Temple's bound with a proved gap for a 12-site piece of the triangular lattice in the Hubbard model

The sites, with one orbital each, lie on a triangular grid:

 1   2       3
   4   5   6   7
 8       9  10
  11  12

The 18 nearest-neighbour bonds are 1–2, 4–5–6–7, 9–10, 11–12, 1–4, 2–4, 2–5, 3–6, 3–7, 4–8, 5–9, 6–9, 6–10, 7–10, 8–11 and 9–12. The Hamiltonian is H = −t Σ hᵢⱼ + U Σ nᵢ↑nᵢ↓, where hᵢⱼ = Σσ (c†ᵢσ cⱼσ + h.c.) hops along a bond. Here t = −1 and U = 1, so energies are in units of |t|.

With six electrons and total spin 0, this finite lattice model has 15,730 multiplets, with energies E₀ ≤ E₁ ≤ …. We bound E₀ from both sides, using only products of the Hamiltonian with vectors.

Bounds are rounded outwards: lower ones (including Temple's ρ) down, and upper ones (the mean energies) up. Differences and percentages come from the printed numbers.

Temple's inequality says that a state with mean energy m and variance σ² gives E₀ ≥ m − σ²/(ρ − m), provided that m < ρ ≤ E₁. It follows from ⟨(H − E₀)(H − ρ)⟩ ≥ 0. A Ritz value for E₁ is an upper bound, so it can't serve as ρ. But the repulsion is positive, so no level Eⱼ falls as U grows, and at U = 0 all are known. The one-electron levels are −2.26183, −1.79624, −1.64634, −1.33162, −1, −0.72112, 0.06994, 0.16308, 1.02694, 1.52783, 2.52801 and 3.44134. Listing their occupations from the lowest up, the free singlets begin:

level | occupations | energy
E₀ | 222 | −11.40882
E₁ | 2211 | −11.09410
E₂ | 2121 | −10.94420
E₃ | 2202 | −10.77938
E₄ | 22101 | −10.76248
E₅ | 2112 | −10.62948
E₆ | 21201 | −10.61258
E₇ | 221001 | −10.48360
E₈ | 2022 | −10.47958
E₉ | 1221 | −10.47861
E₁₀ | 22011 | −10.44776
E₁₁ | 212001 | −10.33370

The free E₁ gives ρ = −11.095, but at U = 1 the best trial state has m = −10.6819197, which is above it. So start from E₁₁ ≥ −10.334 and raise U in steps, with the start and the steps planned from the numerical low spectrum up to the final U. Eⱼ ≥ x means that at most j levels lie below x, so finding i of them in a window under x leaves at most j − i below the window, there and at all larger U. Residuals verify each value to 10⁻⁴ (0.9 s in all, without the planning).

U | known | eigenvalues found below that | conclusion
0.1 | E₁₁ ≥ −10.334 | −10.3585, −10.3934, −10.3956, −10.3981 | E₇ ≥ −10.399
0.2 | E₇ ≥ −10.399 | −10.4352, −10.4823 | E₅ ≥ −10.483
0.3 | E₅ ≥ −10.483 | −10.4952, −10.5266 | E₃ ≥ −10.527
0.55 | E₃ ≥ −10.527 | −10.5322 | E₂ ≥ −10.533
0.7 | E₂ ≥ −10.533 | −10.54892 | E₁ ≥ −10.550

So ρ = −10.550 is valid at U = 1, whereas such a chain from E₅ or E₇ is estimated to end near −10.73 or −10.65. The trial states are Lanczos vectors grown from the free ground singlet, which has Σ⟨nᵢ↑nᵢ↓⟩ = 0.010 + 0.012 + 0.019 + 0.120 + 0.104 + 0.182 + 0.048 + 0.072 + 0.148 + 0.078 + 0.037 + 0.046 = 0.876, and so m ≈ −11.40882 + 1×0.876. The tridiagonal matrix begins with −10.53, −4.91, −3.96, −2.28, 1.18 on its diagonal and 0.73, 2.93, 3.70, 4.94 beside it. Lehmann's bound is Temple's for the vector of the same Krylov space that makes it highest. Widths are shares of the 0.150 that m gains in all.

Lanczos steps | m ≥ E₀ | σ² | ρ − m | Temple | width | Lehmann | width
0 | −10.532 | 0.536 | −0.018 | no bound | – | no bound | –
1 | −10.6265 | 0.139 | 0.0765 | −12.45 | 1216% | −12.14 | 1009%
2 | −10.653 | 0.0688 | 0.103 | −11.33 | 451% | −11.09 | 291%
3 | −10.664 | 0.0494 | 0.114 | −11.10 | 291% | −10.87 | 137%
4 | −10.671 | 0.0264 | 0.121 | −10.89 | 146% | −10.78 | 73%
6 | −10.677 | 0.0123 | 0.127 | −10.774 | 65% | −10.714 | 25%
8 | −10.6799 | 0.00560 | 0.1299 | −10.724 | 29% | −10.695 | 10%
10 | −10.6810 | 0.00233 | 0.1310 | −10.699 | 12% | −10.6870 | 4.0%
12 | −10.68153 | 0.000919 | 0.13153 | −10.6886 | 4.7% | −10.6839 | 1.6%
15 | −10.68180 | 0.000338 | 0.13180 | −10.6844 | 1.7% | −10.68251 | 0.47%
20 | −10.681907 | 0.000038 | 0.131907 | −10.68220 | 0.20% | −10.681997 | 0.060%
25 | −10.6819197 | 0.0000046 | 0.1319197 | −10.681955 | 0.024% | −10.681931 | 0.0075%

Taking E₀ ≈ −10.6819197, after four steps the upper bound is off by 0.011 and Temple's by 0.21. The inequality allows the admixed states to sit at ρ, 0.132 above E₀, while their typical excitation energy σ²/(m − E₀) is 0.0264/0.011 ≈ 2.4. The numerical E₁ ≈ −10.360 in place of ρ would narrow Temple's last bracket by a factor of 2.44. Temple's last bound is −10.681955, and Lehmann's best gives −10.681931 ≤ E₀ ≤ −10.6819197. This singlet is nondegenerate, with the next at least 0.1319197 higher.